Cutting planes from counting electrons and coupling spins: the valence electrons of the radical F[S] with its F–S bond stretched to 2.85 Å

The radical FS (SMILES F[S]), with its F–S bond stretched from 1.63 to 2.85 Å. It lies along z. We keep 13 electrons in 8 atom-centred combinations of ROHF/cc-pVDZ orbitals of the doublet, and freeze the other 12. They are 1 = s(F), 2 = s(S), 3 = py(F), 4 = px(F), 5 = px(S), 6 = p(F→S), 7 = p(S→F), 8 = py(S).

H = Σ h_pq E_pq + ½ Σ (pq|rs)(E_pq E_rs − δ_qr E_ps), where E_pq = a_p†a_q + b_p†b_q, and a and b annihilate up and down electrons. Our bounds are for this finite model, defined by these rounded integrals, with h_pq = h_qp, (pq|rs) = (qp|rs) = (rs|pq) and all others zero. Repulsion integrals under 2 were replaced by their mean field. All energies are in millihartree.
h11 = −7520, h22 = −4388, h33 = −6673, h44 = −6674, h55 = −3823, h66 = −6646, h77 = −3968, h88 = −3844, h12 = 4, h16 = −182, h17 = −29, h26 = 35, h27 = −279, h38 = 6, h45 = 9, h67 = 71
(11|11) = 907, (11|22) = 178, (11|33) = 869, (11|44) = 869, (11|55) = 177, (11|66) = 849, (11|77) = 202, (11|88) = 177, (22|22) = 536, (22|33) = 179, (22|44) = 179, (22|55) = 489, (22|66) = 190, (22|77) = 476, (22|88) = 494, (33|33) = 900, (33|44) = 811, (33|55) = 177, (33|66) = 796, (33|77) = 203, (33|88) = 178, (44|44) = 901, (44|55) = 178, (44|66) = 797, (44|77) = 203, (44|88) = 178, (55|55) = 488, (55|66) = 187, (55|77) = 426, (55|88) = 438, (66|66) = 871, (66|77) = 217, (66|88) = 187, (77|77) = 474, (77|88) = 430, (88|88) = 498
(13|13) = 175, (14|14) = 175, (16|16) = 168, (25|25) = 108, (27|27) = 100, (28|28) = 109, (34|34) = 45, (36|36) = 44, (46|46) = 44, (57|57) = 27, (58|58) = 28, (67|67) = 3, (78|78) = 27
(11|16) = −22, (11|17) = 5, (11|26) = −8, (11|27) = 33, (11|38) = −2, (11|45) = −3, (11|67) = −16, (22|12) = −2, (22|16) = 19, (22|17) = −7, (22|27) = −10, (22|67) = −7, (33|16) = 4, (33|17) = 4, (33|26) = −8, (33|27) = 33, (33|38) = −2, (33|45) = −2, (33|67) = −14, (44|16) = 4, (44|17) = 4, (44|26) = −8, (44|27) = 33, (44|38) = −2, (44|45) = −3, (44|67) = −14, (55|12) = −2, (55|16) = 18, (55|17) = −6, (55|27) = 2, (55|67) = −5, (66|16) = 24, (66|17) = 4, (66|26) = −8, (66|27) = 38, (66|38) = −2, (66|45) = −2, (66|67) = −13, (77|12) = −2, (77|16) = 25, (77|17) = −6, (77|27) = 17, (77|67) = −2, (88|12) = −2, (88|16) = 18, (88|17) = −6, (88|27) = 2, (88|67) = −5
(12|16) = −3, (12|27) = −2, (13|28) = 4, (13|36) = 9, (13|78) = 2, (14|25) = 4, (14|46) = 9, (14|57) = 2, (16|17) = −6, (16|27) = 7, (16|67) = 5, (25|57) = 4, (26|27) = −4, (27|67) = 6, (28|78) = 4

How far can a lower bound on the energy E of the lowest doublet be raised by linear inequalities that can be derived by hand, with no new matrix conditions? The variational 2-RDM (two-electron reduced density matrix) lower bound, or bootstrap, is a semidefinite program. Its unknowns are the one- and two-body moments (expectation values), and it minimizes ⟨H⟩ under conditions that the true state meets. The moments that it finds, the minimizer, need not be those of any state. They can be taken real, and averaged over spin rotations and the changes of orbitals' signs that leave H unchanged. For an open shell, averaging over rotations makes the program smaller but the bound weaker. We start with the sum rules ⟨N⟩ = 13, ⟨E_pq N⟩ = 13⟨E_pq⟩ and ⟨S²⟩ = ¾, and with ⟨O†O⟩ ≥ 0 for every O that removes two electrons (the P condition), adds two (Q) or moves one (G). At each step we try several further conditions, and keep the cheapest that gains at least three quarters as much as the best.

For orbital 1, say, n1 = E11, m1 = 2 − n1, q1 = n1 − 1, S1 is its spin, and z1 and s1 project on zero and single occupation. A configuration lists the number of electrons in each orbital. The upper bound comes from a truncated configuration-interaction (CI) trial state, here CI in the configurations 22222111, 22222201, 21222121, 22222021, 12222211, 22122202, 12222121 and 21222211, at −41611.456. Its main configurations, with their weights rounded down, are 22222111 94.2%, 22222201 4.5%, 21222121 0.43%, 22222021 0.36%, 12222211 0.34%, 12222121 0.05%. We build several such states with the help of full CI, which is affordable here, and pick one with a small error. Full CI also guides the search, by showing how much is left to gain. Numbers are computed in floating point unless they are called proved. Proved bounds are rounded outwards. Unproved energies and gains can be off by 1 in their last digit, as we round them so that they add up. Working uses the printed numbers, an expectation value given without working uses the unrounded moments, and a 0 may be a small number rounded.

Step 1. P, Q and G give −41615.703, which leaves a gap of 4.247. We show a few of the moments, rounded, in units of 10⁻⁴. We mostly pick ones that differ a lot from the trial state's, or that a test below depends on.
moment | meaning | trial state | minimizer
m5 | holes in px(S) | 0 | 1111
s6 | p(F→S) singly occupied | 9471 | 9076
s7 | p(S→F) singly occupied | 9461 | 8742
q6q7 | excess electrons in p(F→S) times excess electrons in p(S→F) | −490 | −735
S6·S7 | spin correlation of p(F→S) and p(S→F) | −5435 | −6123
E76 | an electron from p(F→S) to p(S→F) | 3390 | 3979
E72² | a pair from s(S) to p(S→F) | 0 | −95
Against the trial state, the minimizer changes the terms of H that move no electrons by +1.94. Among the others, it saves most on moving an electron from p(F→S) to p(S→F) (−5.48).

To find the numbered tests, we scan thousands of simple inequalities at the minimizer, and pick a few that it breaks, favouring short ones with a large estimated gain. For contrast, we sometimes add one that it meets.

(1) While p(F→S) holds one electron, the other orbitals have spin 0 or 1, to make ½ in all. Then S6·S = ½(S² + S6² − (S − S6)²) is ¾ or −¼. So S6·S ≥ −¼ s6.
⟨S6·S⟩ = ⟨¾ s6 + S1·S6 + S2·S6 + S3·S6 + S4·S6 + S5·S6 + S6·S7 + S6·S8⟩ = ¾(9076) + (−4) + (−26) + (−1) + 0 + (−5) + (−6123) + (−3214) = −2566
⟨¼ s6 + S6·S⟩ = ¼(9076) + (−2566) = −297, which is impossible. The trial state gives 84. Mixing in 297/381 ≈ 78% of the trial state would repair it, so alone it can close at most that much of the gap.

(2) W = 3 S6·S7 − 5 S7·S8 vanishes unless p(S→F) has an unpaired electron. If only orbital 6 has one too, W ≥ −9/4, and if only 8 has, W ≥ −5/4. If both have, W is −½ in the quartet and −3 or 4 in the doublets. So W ≥ −3 s7.
⟨3 s7 + 3 S6·S7 − 5 S7·S8⟩ = 3(8742) + 3(−6123) − 5(2225) = −3268, which is impossible. The trial state gives 671. So alone it can close at most 3268/3939 ≈ 83% of the gap.

(3) An odd number of electrons in px(F), p(F→S), p(S→F) and py(S) leaves a net spin. With Y = m4 − q6 − q7 + q8 and T = S4 + S6 + S7 + S8, Y + 2Tz is odd, so its square is at least 1, and averaging over rotations gives 3Y² + 4T² ≥ 3.
⟨Y²⟩ = ⟨3 + m4 + 2 z4 − s6 − s7 − s8 − 2 m4q6 − 2 m4q7 + 2 m4q8 + 2 q6q7 − 2 q6q8 − 2 q7q8⟩ = 30000 + 135 + 2(0) − 9076 − 8742 − 9606 − 2(135) − 2(−67) + 2(79) + 2(−735) − 2(236) − 2(38) = 715
⟨T²⟩ = ⟨¾ s4 + ¾ s6 + ¾ s7 + ¾ s8 + 2 S4·S6 + 2 S4·S7 + 2 S4·S8 + 2 S6·S7 + 2 S6·S8 + 2 S7·S8⟩ = ¾(135) + ¾(9076) + ¾(8742) + ¾(9606) + 2(0) + 2(−36) + 2(−42) + 2(−6123) + 2(−3214) + 2(2225) ≈ 6289
⟨3Y² + 4T² − 3⟩ = 3(715) + 4(6289) − 30000 = −2699, which is impossible. The trial state gives 423.

A triangle inequality says that the probabilities of an occupation pattern on three spin orbitals and of its opposite have a nonnegative sum.
A condition's cost is its number of Lagrange multipliers: one for an equation or inequality, and r(r + 1)/2 for each spin block with r rows, which makes 6304 for P, Q and G. Its gain is the rise in the bound when we add it and solve again.
condition | cost | gain
(1) alone | 1 | 0.353
(2) alone | 1 | 0.385
(3) alone | 1 | 0.063
(1), (2) and (3) | 3 | 0.995
(1) for every choice of orbitals | 8 | 0.414
(2) for every choice of orbitals | 336 | 0.385
all triangle inequalities | 1120 | 0.060
We keep (1), (2) and (3), and the gap falls to 3.252.

Step 2.
moment | meaning | trial state | minimizer
m5 | holes in px(S) | 0 | 2144
m5q8 | holes in px(S) times excess electrons in py(S) | 0 | 1469
S4·S7 | spin correlation of px(F) and p(S→F) | 0 | −508
S6·S8 | spin correlation of p(F→S) and py(S) | −3925 | −2321
E76 | an electron from p(F→S) to p(S→F) | 3390 | 3795

(4) X = m5 − q8, or 3 less the electrons in px(S) and py(S), takes integer values, so X² ≥ X.
⟨X⟩ = ⟨m5 − q8⟩ = 2144 − 1309 = 835
⟨X²⟩ = ⟨1 + m5 + 2 z5 − s8 − 2 m5q8⟩ = 10000 + 2144 + 2(12) − 8662 − 2(1469) = 568
⟨½X(X − 1)⟩ = ½(568) − ½(835) = −133.5, which is impossible. The trial state gives 2.4.

(5) The spin of px(F) can't pair fully with px(S), p(S→F) and py(S) at once. They have spin j ≤ 3/2, and its product with a spin ½ is at least −(j + 1)/2. So S4·(S5 + S7 + S8) ≥ −(5/4) s4.
⟨(5/4) s4 + S4·S5 + S4·S7 + S4·S8⟩ = (5/4)(701) + (−15) + (−508) + (−495) ≈ −142, which is impossible. The trial state gives 0.

(6) Let T = S3 + S4, the spin of py(F) and px(F), and R = S − T. They must couple to spin ½, so T·S = ½(S² + T² − R²) is 0 if T² = 0, and otherwise has these ranges: T² = ¾, −¼ to ¾; T² = 2, −½ to 1. So T² + 3 T·S ≥ 0.
⟨T²⟩ = ⟨¾ s3 + ¾ s4 + 2 S3·S4⟩ = ¾(106) + ¾(701) + 2(0) ≈ 605
⟨T·R⟩ = ⟨S1·S3 + S2·S3 + S3·S5 + S3·S6 + S3·S7 + S3·S8 + S1·S4 + S2·S4 + S4·S5 + S4·S6 + S4·S7 + S4·S8⟩ = 0 + 0 + (−62) + (−1) + (−63) + (−2) + 0 + (−1) + (−15) + (−1) + (−508) + (−495) = −1148
With T·S = T² + T·R, ⟨T² + 3 T·S⟩ = ⟨4 T² + 3 T·R⟩ = 4(605) + 3(−1148) = −1024, which is impossible. The trial state gives 7.2.

condition | cost | gain
(4) alone | 1 | 0.288
(5) alone | 1 | 0.138
(6) alone | 1 | 0.405
(4), (5) and (6) | 3 | 0.481
(4) for every choice of orbitals | 28 | 0.311
(6) for every choice of orbitals | 28 | 0.420
all triangle inequalities | 1120 | 0.000
We keep (6) alone, and the gap falls to 2.847.

Step 3.
moment | meaning | trial state | minimizer
m5 | holes in px(S) | 0 | 2677
s8 | py(S) singly occupied | 9998 | 7611
q6q7 | excess electrons in p(F→S) times excess electrons in p(S→F) | −490 | −677
S6·S7 | spin correlation of p(F→S) and p(S→F) | −5435 | −6422
E76 | an electron from p(F→S) to p(S→F) | 3390 | 4119

(7) W = S6·S7 − S7·S8 vanishes unless p(S→F) has an unpaired electron. If only orbital 6 has one too, W ≥ −¾, and if only 8 has, W ≥ −¼. If both have, W is 0 in the quartet and ±½√3 in the doublets. So, rounding down, W ≥ −⅞ s7.
⟨⅞ s7 + S6·S7 − S7·S8⟩ = ⅞(9145) + (−6422) − 1633 ≈ −53, which is impossible. The trial state gives 562. So alone it can close at most 53/615 ≈ 9% of the gap.

(8) X = q6 + q7, the electrons in p(F→S) and p(S→F) less 2, takes integer values, so X² ≥ X.
⟨X⟩ = ⟨q6 + q7⟩ = 825 + (−133) = 692
⟨X²⟩ = ⟨2 − s6 − s7 + 2 q6q7⟩ = 20000 − 9088 − 9145 + 2(−677) = 413
⟨½X(X − 1)⟩ = ½(413) − ½(692) = −139.5, which is impossible. The trial state gives 0.

condition | cost | gain
(7) alone | 1 | 0.008
(8) alone | 1 | 0.070
(4) alone | 1 | 0.076
(7) and (8) | 2 | 0.123
(8) for every choice of orbitals | 28 | 0.100
(4) for every choice of orbitals | 28 | 0.100
(7) for every choice of orbitals | 336 | 0.008
We keep (7) and (8), and the gap falls to 2.724.

Step 4.
moment | meaning | trial state | minimizer
m5 | holes in px(S) | 0 | 2279
s8 | py(S) singly occupied | 9998 | 8020
m3q8 | holes in py(F) times excess electrons in py(S) | 2 | 117
m5q8 | holes in px(S) times excess electrons in py(S) | 0 | 2035
E76 | an electron from p(F→S) to p(S→F) | 3390 | 4053
Against the trial state, the minimizer changes the terms of H that move no electrons by +4.61. Among the others, it saves most on moving an electron from p(F→S) to p(S→F) (−6.02).

(9) X = m3 + m5 − q8, or 5 less the electrons in py(F), px(S) and py(S), takes integer values, so X² ≥ X.
⟨X⟩ = ⟨m3 + m5 − q8⟩ = 133 + 2279 − 1902 = 510
⟨X²⟩ = ⟨1 + m3 + m5 + 2 z3 + 2 z5 − s8 + 2 m3m5 − 2 m3q8 − 2 m5q8⟩ = 10000 + 133 + 2279 + 2(0) + 2(23) − 8020 + 2(123) − 2(117) − 2(2035) = 380
⟨½X(X − 1)⟩ = ½(380) − ½(510) = −65, which is impossible. The trial state gives 0.

(10) Let F be the part of H on p(F→S) and p(S→F), with the mean field of electrons outside (2 in orbital 1, 2 in orbital 2, 2 in orbital 3, 2 in orbital 4, 2 in orbital 5, 1 in orbital 8), which makes h66 = −1077, h77 = −658.5 and h67 = −36.
Diagonalizing it for each number of electrons and spin that can occur there, and rounding down to eighths, shows that F is at least: (0, 0) 0, (1, ½) −1080.125, (2, 0) −1538.375, (2, 1) −1521.5, (3, ½) −1551.875, (4, 0) −1264.
With X = n6 + n7 − 2 and T = S6 + S7, it follows that F ≥ L = −1538.375 − 177 X + 157 X² + 8 T². This is a subsystem constraint.
As plain numbers, the minimizer has ⟨F⟩ = −1538.56, ⟨X⟩ = 0.0728, ⟨X²⟩ = 0.0728 and ⟨T²⟩ = 0.1066, so ⟨F − L⟩ = −1538.56 + 1538.375 + 177(0.0728) − 157(0.0728) − 8(0.1066) ≈ 0.42, so it holds. The trial state gives 1.1.

condition | cost | gain
(9) alone | 1 | 0.012
(4) alone | 1 | 0.086
(4) for every choice of orbitals | 28 | 0.086
(9) for every choice of orbitals | 56 | 0.090
all triangle inequalities | 1120 | 0.000
We keep (4) alone, and the gap falls to 2.638.

One more scan finds no promising inequality that differs much from the earlier tests, so we stop.

Erdahl's T1 condition is ⟨O†O + OO†⟩ ≥ 0 for any sum O of products of three annihilators. The three-body terms cancel. T2 is like T1, but for products of a creator followed by two annihilators. T2′ extends T2 by letting each of its two squares add its own single annihilators, on any of the same orbitals, to O.
These four additions cost 7, and close 38% of the gap. Leaving out each addition in turn would lose 0.757, 0.302, 0.133 and 0.086. For comparison, P, Q and G would leave 3.865 with all of T1 at a cost of 15792, or 0.951 with all of T2′ at a cost of 164856. On top of all of T2′, our inequalities would still gain 0.010, so it doesn't imply them all.

For the member of the multiplet with Sz = S, which S₊ annihilates, instead of the average over rotations, P, Q and G alone would cost 18200 and leave an energy gap of 1.113.

For the conditions that we kept, the Lagrange multipliers write H as a constant plus terms with nonnegative expectation values (a sum-of-squares certificate, too long to print). Rounding them and the trial state, checking in exact arithmetic and rounding the result outwards proves −41614.095 ≤ E ≤ −41611.456.
Evaluating the certificate in the trial state shows where the remaining gap is, rounded so as to add up: 1.158 in Q, 0.573 in G, 0.353 in (1), (2) and (3), 0.005 in (6), 0.544 in (7) and (8) and 0.005 in (4). The other condition has under 0.001. Full CI gives −41612.368, so 0.912 of the gap is the trial state's own error.